The total spin of the ground state of a Heisenberg magnet on a ring of seven sites

Site i has spin sᵢ and spin vector Sᵢ (ħ = 1). How large can the total spin of a ground state be, and how much does a larger spin cost?
  H = S₁·S₂ + S₁·S₇ + S₂·S₃ + S₃·S₄ + S₄·S₅ + S₅·S₆ + S₆·S₇, with all spins 1/2

First take a + b − c + d, where a = (1,2)(3,4)(5,6), b = (1,2)(4,5)(6,7), c = (1,2)(3,4)(6,7), d = (1,7)(3,4)(5,6) are products of singlets (↑↓ − ↓↑)/√2, with the free spin up. Between two of them, Sᵢ·Sⱼ is −3/4 or 3/4 times the overlap if their bonds link i to j in an odd or even number of steps, and otherwise 0. So
  ⟨a|H|a⟩ = (3/4)(−1 − 1 − 1) = −9/4
  ⟨a|b⟩ = 1/4, ⟨a|H|b⟩ = (3/16)(−1 − 1 − 1 − 1 − 1) = −15/16
  ⟨a|c⟩ = −1/2, ⟨a|H|c⟩ = (−3/8)(−1 − 1 − 1 − 1) = 3/2
  ⟨a|d⟩ = 1/2, ⟨a|H|d⟩ = (3/8)(−1 − 1 − 1 − 1) = −3/2
  ⟨b|H|b⟩ = (3/4)(−1 − 1 − 1) = −9/4
  ⟨b|c⟩ = −1/2, ⟨b|H|c⟩ = (−3/8)(−1 − 1 − 1 − 1) = 3/2
  ⟨b|d⟩ = 1/8, ⟨b|H|d⟩ = (3/32)(−1 − 1 + 1 − 1 − 1 − 1 − 1) = −15/32
  ⟨c|H|c⟩ = (3/4)(−1 − 1 − 1) = −9/4
  ⟨c|d⟩ = −1/4, ⟨c|H|d⟩ = (−3/16)(−1 − 1 − 1 − 1 − 1) = 15/16
  ⟨d|H|d⟩ = (3/4)(−1 − 1 − 1) = −9/4
and ⟨H⟩ = [−9/4 + 2·(−15/16) − 2·(3/2) + 2·(−3/2) − 9/4 − 2·(3/2) + 2·(−15/32) − 9/4 − 2·(15/16) − 9/4]/[1 + 2·(1/4) − 2·(−1/2) + 2·(1/2) + 1 − 2·(−1/2) + 2·(1/8) + 1 − 2·(−1/4) + 1] = −11/4 = −2.75.

Two groups of sites whose spins add up to p and q have, at total spin S, a scalar product of at least [S(S+1) − p(p+1) − q(q+1)]/2. When a block's field μ equals one of its allowed values of S, S(S+1)/2 − μS is least there. A multiplet of spin 3/2 or more has a member with Σᵢ Sᵢᶻ ≥ 3/2. On it, write H as the sum of the left sides in
  S₁·S₂ − (S₁ + S₂)ᶻ ≥ (2 − 2·(3/4))/2 − 1 = −3/4
  S₁·S₇ − (S₁ + S₇)ᶻ ≥ −3/4
  S₂·S₃ − (S₂ + S₃)ᶻ ≥ −3/4
  S₃·S₄ − (S₃ + S₄)ᶻ ≥ −3/4
  S₄·S₅ − (S₄ + S₅)ᶻ ≥ −3/4
  S₅·S₆ − (S₅ + S₆)ᶻ ≥ −3/4
  S₆·S₇ − (S₆ + S₇)ᶻ ≥ −3/4
  2Σᵢ Sᵢᶻ ≥ 3
The shared terms add up: −1 − 1 + 2 = 0 for S₁ᶻ, S₂ᶻ, S₇ᶻ, S₃ᶻ, S₄ᶻ, S₅ᶻ, S₆ᶻ. So its energy is at least −9/4 = −2.25.

Every ground state therefore has spin 1/2, and reaching spin 3/2 costs at least −9/4 + 11/4 = 1/2 = 0.5. Numerically (uncertified) the two energies are −2.855 and −1.806, so that is 48% of the true cost.